Bounds on the charge dispersion of a superconducting island with Josephson energy −5 cos φ + 2 cos 2φ − 5 cos 4φ

A superconducting island has H = 4(n − g)² + V in units of its charging energy e²/2C, with V = −5 cos φ + 2 cos 2φ − 5 cos 4φ. The phase φ has period 2π, and n = −i d/dφ counts Cooper pairs, with no cut-off. The offset charge is g. Bound the charge dispersion, Δ, which is the ground energy at g = ½ minus that at g = 0.

Bounds, including derived ones, are rounded outwards (lower ones down, upper ones up). The relative width of Δ's interval comes from the printed numbers.

Gauging g away makes ψ periodic at g = 0 and antiperiodic at g = ½. Let E₀ be the lowest periodic level, and E₊ and E₋ the lowest even and odd antiperiodic ones, so that Δ = min(E₊, E₋) − E₀. In z = cos φ, V = −40z⁴ + 44z² − 5z − 7. Each of these states has the sign of a known function G, so μₜ = ∫zᵗ Gψ dφ are moments of a positive measure (Handy and Bessis). Write (H − E)Gh = GR, with primes for d/dz. Then ∫GRψ = 0 for h = zᵗ is their recursion, and their Hankel minors are nonnegative.
For E₀, with G = 1 and μ₀ = 1:
  R = (4z² − 4)h″ + 4zh′ + (−40z⁴ + 44z² − 5z − 7 − E)h
  −40μₜ₊₄ + 44μₜ₊₂ − 5μₜ₊₁ + [(4t² − 7) − E]μₜ − 4t(t − 1)μₜ₋₂ = 0
  μ₄ = −0.175 − 0.025E − 0.125μ₁ + 1.1μ₂
  μ₅ = −0.075μ₁ − 0.025Eμ₁ − 0.125μ₂ + 1.1μ₃
  μ₆ = (−157 − 11E − 55μ₁ + 574μ₂ − 10Eμ₂ − 50μ₃)/400
  μ₂μ₄ − μ₃² = −0.175μ₂ − 0.025Eμ₂ − 0.125μ₁μ₂ + 1.1μ₂² − μ₃² ≥ 0
For E₊, with G = cos(φ/2) and μ₀ = 1:
  R = (4z² − 4)h″ + (8z − 4)h′ + (−40z⁴ + 44z² − 5z − 6 − E)h
  −40μₜ₊₄ + 44μₜ₊₂ − 5μₜ₊₁ + [2(2t² + 2t − 3) − E]μₜ − 4tμₜ₋₁ − 4t(t − 1)μₜ₋₂ = 0
  μ₄ = −0.15 − 0.025E − 0.125μ₁ + 1.1μ₂
  μ₅ = −0.1 + 0.05μ₁ − 0.025Eμ₁ − 0.125μ₂ + 1.1μ₃
  μ₆ = (−146 − 11E − 135μ₁ + 664μ₂ − 10Eμ₂ − 50μ₃)/400
  μ₂μ₄ − μ₃² = −0.15μ₂ − 0.025Eμ₂ − 0.125μ₁μ₂ + 1.1μ₂² − μ₃² ≥ 0
For E₋, with G = sin(φ/2) and μ₀ = 1:
  R = (4z² − 4)h″ + (8z + 4)h′ + (−40z⁴ + 44z² − 5z − 6 − E)h
  −40μₜ₊₄ + 44μₜ₊₂ − 5μₜ₊₁ + [2(2t² + 2t − 3) − E]μₜ + 4tμₜ₋₁ − 4t(t − 1)μₜ₋₂ = 0
  μ₄ = −0.15 − 0.025E − 0.125μ₁ + 1.1μ₂
  μ₅ = 0.1 + 0.05μ₁ − 0.025Eμ₁ − 0.125μ₂ + 1.1μ₃
  μ₆ = (−146 − 11E + 25μ₁ + 664μ₂ − 10Eμ₂ − 50μ₃)/400
  μ₂μ₄ − μ₃² = −0.15μ₂ − 0.025Eμ₂ − 0.125μ₁μ₂ + 1.1μ₂² − μ₃² ≥ 0

An h with R > 0 contradicts this, and so excludes E. For G = 1 and E = −2.3,
  h = −z⁶ + 200z⁵ + 400z⁴ − 180z³ − 430z² + 450z + 710
  h′ = −6z⁵ + 1000z⁴ + 1600z³ − 540z² − 860z + 450
  h″ = −30z⁴ + 4000z³ + 4800z² − 1080z − 860
  R = 40z¹⁰ − 8000z⁹ − 16044z⁸ + 16005z⁷ + 33660.7z⁶ − 8860z⁵ − 22580z⁴ + 316z³ + 4931z² + 455z + 103
R is positive for −1 < z < 1, with minimum 26 at z ≈ 0.757. As h > 0 too, the local energy E + R/h exceeds E, and E₀ > −2.3 (Barta).
For G = 1 and E = −1.7,
  h = z⁶ − 200z⁵ − 400z⁴ + 170z³ + 400z² − 480z − 680
  h′ = 6z⁵ − 1000z⁴ − 1600z³ + 510z² + 800z − 480
  h″ = 30z⁴ − 4000z³ − 4800z² + 1020z + 800
  R = −40z¹⁰ + 8000z⁹ + 16044z⁸ − 15605z⁷ − 32461.3z⁶ + 9740z⁵ + 20350z⁴ − 1901z³ − 4040z² − 56z + 404
R is positive for −1 < z < 1, with minimum 56 at z ≈ 0.924. Here h < 0, so the local energy E + R/h is below E, and E₀ < −1.7.
For G = cos(φ/2) and E = −1.91,
  h = z⁸ + 0.2z⁷ − 2.25z⁶ + 0.84z⁵ + 7.3z⁴ + 0.48z³ − 7.43z² + 2.824z + 11.732
  h′ = 8z⁷ + 1.4z⁶ − 13.5z⁵ + 4.2z⁴ + 29.2z³ + 1.44z² − 14.86z + 2.824
  h″ = 56z⁶ + 8.4z⁵ − 67.5z⁴ + 16.8z³ + 87.6z² + 2.88z − 14.86
  R = −40z¹² − 8z¹¹ + 134z¹⁰ − 29.8z⁹ − 108.09z⁸ + 40.992z⁷ + 15.8025z⁶ − 10.5756z⁵ + 8.743z⁴ − 1.5172z³ − 2.0033z² + 0.30184z + 0.16012
R is positive for −1 < z < 1, with minimum 0.0059 at z ≈ 0.838. Also h > 0, so E₊ > −1.91.
For G = cos(φ/2) and E = −1.893,
  h = −z⁸ − 0.3z⁷ + 2.4z⁶ − 0.9z⁵ − 7.7z⁴ − 0.52z³ + 7.89z² − 3.053z − 12.407
  h′ = −8z⁷ − 2.1z⁶ + 14.4z⁵ − 4.5z⁴ − 30.8z³ − 1.56z² + 15.78z − 3.053
  h″ = −56z⁶ − 12.6z⁵ + 72z⁴ − 18z³ − 92.4z² − 3.12z + 15.78
  R = 40z¹² + 12z¹¹ − 140z¹⁰ + 27.8z⁹ + 131.207z⁸ − 64.7679z⁷ − 24.1568z⁶ + 26.2363z⁵ − 8.3361z⁴ − 1.40636z³ + 2.15277z² − 0.490329z + 0.047549
R is positive for −1 < z < 1, with minimum 0.012 at z ≈ 0.609. Here h < 0, so the local energy E + R/h is below E, and E₊ < −1.893.
Together these prove only E₊ − E₀ < 0.407. The table has the best bounds found as more moments are used, each with an exactly checked h. Diagonalization guides the search for E.

moments up to | E₀ | E₊ | E₋ | Δ | seconds
z⁴ | [−8.1, 9.0] | [−7.1, 9.9] | [−7.1, 9.9] | ≤ 18 | 0.08
z⁶ | [−6.7, 3.0] | [−6.6, 3.1] | [−3.5, 7.1] | ≤ 9.8 | 0.07
z⁸ | [−2.9, −0.01] | [−2.18, −1.3] | [−0.1, 3.2] | ≤ 1.6 | 0.07
z¹⁰ | [−2.20, −1.82] | [−2.09, −1.70] | [1.31, 1.76] | ≤ 0.5 | 0.08
z¹² | [−2.046, −1.980] | [−1.908, −1.895] | [1.492, 1.562] | [0.072, 0.151] | 0.1
z¹⁶ | [−2.01328, −2.01276] | [−1.902513, −1.902434] | [1.52941, 1.52990] | [0.110247, 0.110846] | 0.2
z²⁰ | [−2.0130212, −2.0130192] | [−1.90247714, −1.90247687] | [1.5296654, 1.5296671] | [0.11054206, 0.11054433] | 0.3

The last interval for Δ has a width of 2.1×10⁻⁵ times its midpoint. At g = ½ the ground state is even about φ = 0 in this gauge, and the first excitation energy lies in [3.43214227, 3.43214424].

The same method gives Δ as the capacitance is scaled, with V and the unit of energy kept.

factor | Δ
0.5 | [0.60002, 0.60014]
1 | [0.11054206, 0.11054433]
2 | [0.0112111, 0.0112143]
3 | [0.00192029, 0.00192066]